Magnetization steps of spins 1 on a polyhedron of 12 quadrilaterals

All 14 sites have spin s = 1. H = Σ J Sᵢ·Sⱼ over 24 bonds:
J = 1 on the path 1–2–…–14, 1–4, 1–8, 2–7, 3–6, 4–13, 5–10, 5–14, 6–9, 8–13, 9–12, 11–14
Bound the lowest energy E(S) of each total spin. With M the total Sᶻ, which M are provably the ground state's in H − hM?

Bounds on E(S) are rounded outwards (lower ones down, upper ones up), and the largest ε is rounded up. Gaps, steps and percentages come from the printed numbers.

The polarized state has E(14) = 24×1 = 24. A magnon Σ uᵢS⁻ᵢ lowers this by ε if εuᵢ = Σⱼ J sⱼ(uᵢ − uⱼ). Here Σⱼ J sⱼ is 3 on {1,2,3,7,10,11,12,14} and 4 on {4,5,6,8,9,13}, which leads to ε(ε − 2)²(ε − 4)³(ε² − 8ε + 6)(ε² − 8ε + 14)³ = 0. The largest ε is the top root of ε² − 8ε + 6, just under 7.1623. With each spin split into 2s spins 1/2, magnons are bosons whose hard cores and SᶻSᶻ repulsion (J > 0) only raise the energy, so E(14 − k) ≥ 24 − 7.1623k, and ε is the saturation field.

For S = 12, split H − (22/3)M into solvable pieces and their symmetry images, whose minima add up to a lower bound. S(A) sums the spins on the sites A, and a ⊗ b → c gives the sizes of two spins and of their sum. M′ is a piece's own M:
  (1/3) S₁·S₂ − (2/3)M′ is least at 1 ⊗ 1 → 1: (1/3)×(−1) − (2/3)×1 = −1; likewise S₂·S₃, S₂·S₇, S₁₀·S₁₁, S₁₁·S₁₂ and S₁₁·S₁₄
  S₄·S₅ − 2M′ is least at 1 ⊗ 1 → 1: −1 − 2×1 = −3; likewise S₄·S₁₃, S₅·S₆, S₆·S₉, S₈·S₉ and S₈·S₁₃
  (2/3) S₄·S(1,3) − 2M′ is least at 1 ⊗ 2 → 2: (2/3)×(−1) − 2×2 = −14/3; likewise S₅·S(10,14), S₆·S(3,7), S₈·S(1,7), S₉·S(10,12) and S₁₃·S(12,14)
  (1/3) S(1,3)·S(2,4) − (4/3)M′ is least at 2 ⊗ 2 → 3: (1/3)×0 − (4/3)×3 = −4 [6 images]
Bonds in several pieces get their full J: 3×1/3 = 1 on 1–2; 2/3 + 1/3 = 1 on 1–4 (and bonds equivalent by symmetry). The pieces' fields total 2×2 + 2×4/3 + 2/3 = 22/3 on 1, 3, 7, 10, 12, 14; 3×4/3 + 3×2/3 = 6 on 2, 11; 3×2 + 4/3 = 22/3 on 4, 5, 6, 8, 9, 13. The field missing on single spins costs at most 2×(4/3)×1 = 8/3. The sum is −6×1 − 6×3 − 6×14/3 − 6×4 − 8/3 = −236/3, so at M = S, E(S) ≥ −236/3 + (22/3)S.

A moment bound minimizes ⟨H⟩ requiring only ⟨O†O⟩ ≥ 0 for spin polynomials O of a given degree, and that S² acts as S(S+1) in the moments used. From degree 2 it also uses two facts about a sector's lowest state: ⟨[H, Sᵢ·Sⱼ×Sₖ]⟩ = 0, and ⟨[O, [H, O]]⟩ ≥ 0 for O = Σ c Sᵢ·Sⱼ. At S = 12 the sizes are 15 (<0.1 s) and 444 (0.8 s) moments. Certified bounds on E(S), with the pieces retuned for each S:
S | multiplets | magnons ≥ | pieces ≥ | degree 1 ≥ | degree 2 ≥ | trial ≤
13 | 13 | 16.837 | 16.666 | −4.402 | 16.630 | 16.838
12 | 91 | 9.675 | 9.333 | −10.732 | 9.869 | 10.191
11 | 441 | 2.513 | 2.500 | −16.549 | 3.682 | 4.084
10 | 1638 | −4.650 | −3.667 | −21.860 | −1.947 | −1.500
9 | 4914 | −11.812 | −9.643 | −26.671 | −7.036 | −6.575
8 | 12,285 | −18.974 | −14.500 | −30.985 | −11.600 | −11.146
7 | 26,091 | −26.137 | −18.924 | −34.807 | −15.646 | −15.216
6 | 47,619 | −33.299 | −23.250 | −38.137 | −19.180 | −18.785
5 | 75,075 | −40.461 | −26.400 | −40.980 | −22.205 | −21.853
4 | 102,102 | −47.623 | −29.334 | −43.337 | −24.720 | −24.415
3 | 118,482 | −54.786 | −31.000 | −45.212 | −26.723 | −26.466
2 | 113,841 | −61.948 | −31.000 | −46.611 | −28.212 | −28.001
1 | 83,097 | −69.110 | −31.000 | −47.538 | −29.185 | −29.020
0 | 30,537 | −76.273 | −31.000 | −48.001 | −29.656 | −29.526

Relative to the spectrum's width, about 24 + 29.526 = 53.526, the worst gaps to the trial energies are 87% for magnons (at S = 0), 9.2% for pieces (at S = 4), 40% for degree 1 (at S = 13) and 0.86% for degree 2 (at S = 9).

M = S is lowest wherever its trial energy − hS is below the lower bound − hS′ of every other spin S′. That proves these steps below saturation:
  M = 0 between h = 0 and −29.185 + 29.526 = 0.341
  M = 1 between h = −29.02 + 29.656 = 0.636 and −28.212 + 29.02 = 0.808
  M = 2 between h = −28.001 + 29.185 = 1.184 and −26.723 + 28.001 = 1.278
  M = 12 between h = 10.191 − 3.682 = 6.509 and 16.837 − 10.191 = 6.646
  M = 13 between h = 16.838 − 9.869 = 6.969 and 24 − 16.838 = 7.162
The widest of these, at M = 0, spans 4.8% of the saturation field. The table leaves M = 3, 4, 5, 6, 7, 8, 9, 10 and 11 undecided. The graph is bipartite, so Lieb–Mattis gives S = 0 at h = 0 without any numerics.